Relaxation rate of a facilitated spin chain

In equilibrium the sites of an infinite chain independently hold 0 or 1, with probabilities 1/4 and 3/4. Site i is redrawn at rate 1 if at least one of the sets {i − 2, i + 2}, {i − 1, i + 1} and {i + 1, i + 2} holds only 1's, and is frozen otherwise. Bound the generator's gap Δ.

All bounds are rounded outwards (lower ones down, upper ones up). The percentage width comes from the printed bounds, as does the percentage after “at least”, which is rounded down.

Minus the generator is H = Σhᵢ, where hᵢ = g(1 − average over site i), and the rate g depends on the context, which is written with a dot for that site. A site with 11 on its right is always mobile, so that string can spread to free any site, and only constants are invariant.

On 2 free sites (in parentheses) between fixed ones, the nonzero blocks of H are
00(00,01,10,11)11 (and 5 more with this spectrum): [[3,−3,0,0], [−1,4,0,−3], [0,0,3,−3], [0,−1,−1,2]]/4, eigenvalues 0, 1/2, 1, 3/2
00(01,10,11)10 (and 1 more with this spectrum): [[3,0,−3], [0,3,−3], [−1,−1,2]]/4, eigenvalues 0, 3/4, 5/4
01(01,11)00 (and 1 more with this spectrum): [[3,−3], [−1,1]]/4, eigenvalues 0, 1
10(00,01,10,11)11 (and 1 more with this spectrum): [[6,−3,−3,0], [−1,4,0,−3], [−1,0,4,−3], [0,−1,−1,2]]/4, eigenvalues 0, 1 (×2), 2

On 3 free sites, the slowest blocks of H are
00(000,001,010,011,100,101,110,111)11: [[3,−3,0,0,0,0,0,0], [−1,4,0,−3,0,0,0,0], [0,0,3,−3,0,0,0,0], [0,−1,−1,5,0,0,0,−3], [0,0,0,0,3,−3,0,0], [0,0,0,0,−1,4,0,−3], [0,0,0,0,0,0,3,−3], [0,0,0,−1,0,−1,−1,3]]/4, characteristic polynomial x(2x − 1)(x − 1)(2x − 3)(8x² − 12x + 3)(8x² − 20x + 9), eigenvalues 0, (3 − √3)/4, 1/2, (5 − √7)/4, 1, …
11(001,010,011,100,101,110,111)01: [[3,0,0,0,−3,0,0], [0,3,0,0,0,−3,0], [0,0,3,0,0,0,−3], [0,0,0,3,−3,0,0], [−1,0,0,−1,5,0,−3], [0,−1,0,0,0,4,−3], [0,0,−1,0,−1,−1,3]]/4, characteristic polynomial x(4x − 3)(1024x⁵ − 5376x⁴ + 10496x³ − 9408x² + 3828x − 567), eigenvalues 0, 0.373, 0.534, 3/4, 1.03, …

Upper bounds. A test function Σₓe^(ikx)uₓ gives Δ ≤ f/S, its Dirichlet form over its variance, per site. Below, [w] is 1 where the string w occurs and 0 elsewhere. For u = [000000] at k = 0, f sums probability × rate × |change|² over one direction of each move that contributes: 00000(1→0)11 27/65536 × 1/4 × 1. S is the Fourier sum of the covariances at all distances, and both come from unrounded values. The best few distinct bounds from each length of string, with k the best multiple of π/2 or π/3 for each u:
u | mean | covariance at distance 0, 1, … | k | S | f | Δ ≤
[0] | 1/4 | 3/16 | 0 | 3/16 | 81/512 | 27/32
[00] | 1/16 | 15/256, 3/256 | 0 | 21/256 | 297/4096 | 99/112
[10] | 3/16 | 39/256, −9/256 | π | 57/256 | 783/4096 | 261/304
[000] | 1/64 | 63/4096, 15/4096, 3/4096 | 0 | 99/4096 | 27/2048 | 6/11
[100] | 3/64 | 183/4096, −9/4096, −9/4096 | π/2 | 201/4096 | 189/4096 | 63/67
[0000] | 1/256 | 255/65536, 63/65536, 15/65536, 3/65536 | 0 | 417/65536 | 27/16384 | 36/139
[00000] | 1/1024 | 0.000976, 0.000243, 0.0000601, 0.0000143, … | 0 | 1695/1048576 | 27/65536 | 144/565
[000000] | 1/4096 | 0.000244, 0.0000610, 0.0000152, 3.76×10⁻⁶, … | 0 | 6813/16777216 | 27/262144 | 192/757
Optimizing u on 2, 3, 7, 9 sites (2, 4, 64, 256 parameters, 0.5 s) gives Δ ≤ 0.764, 0.492, 0.159, 0.143 at k = 0.

Lower bounds. Let εₘ be the least nonzero level of m consecutive terms with the worst fixed boundary. Terms more than 2 apart commute, so their products are ≥ 0, and ‖h‖ ≤ 1. Squaring the block and adding its translates, as Knabe did, then gives Δ ≥ (mεₘ − 2²)/(m − 2), which no length below makes positive. More flexibly, a semidefinite program makes Σᵢⱼhᵢhⱼ/(m − |i − j|) − γΣhᵢ/m + Y⊗1 − 1⊗Y ≥ 0 on the block, where Y acts on the excited states of m − 1 terms, within each class of strings that they connect. Over all translates Y cancels and only distant products are missing, so H² ≥ γH and Δ ≥ γ.
m | largest matrix | εₘ ≥ | that boundary | unknowns in Y | γ | seconds
3 | 8 | 0.3169 | 00…11 | 56 | fails (≈ −0.041) | 0.06
4 | 16 | 0.2403 | 00…11 | 279 | 0.0928 | 0.2
5 | 32 | 0.1981 | 00…11 | 1268 | 0.110 | 1
6 | 64 | 0.1749 | 00…11 | 5420 | 0.113 | 42
7 | 128 | 0.1605 | 00…11 | – | not run | 0.1
8 | 256 | 0.1506 | 00…11 | – | not run | 0.5

What mattered at m = 5. Each version of that inequality is limited by a worst block state (uncertified), whose products at distance 0, 1, … add up to about the best γ, in units of its energy. With Y = 0 it has 17, 32, 26, 15, 10% of its energy on successive terms, whereas Y forces equal shares.
version | % of its energy in the leading contexts | products by distance | γ
Y = 0 | 00·11: 73, 01·11: 18, 10·11: 4, 11·11: 3, the rest: 2 | 1.000, −0.550, −0.607, 0.049, 0.001 | none
no products beyond distance 2 | 00·11: 64, 01·11: 10, 11·11: 7, 10·11: 6, the rest: 13 | 1.0000, −0.5319, −0.4521 | 0.0160
full | 00·11: 76, 01·11: 9, 10·11: 5, 01·10: 3, the rest: 7 | 1.000, −0.570, −0.368, 0.045, 0.003 | 0.110

So 0.113 ≤ Δ ≤ 0.143, a width of 21% of the upper bound. The level ε₈ exceeds Δ by at least 5.3%.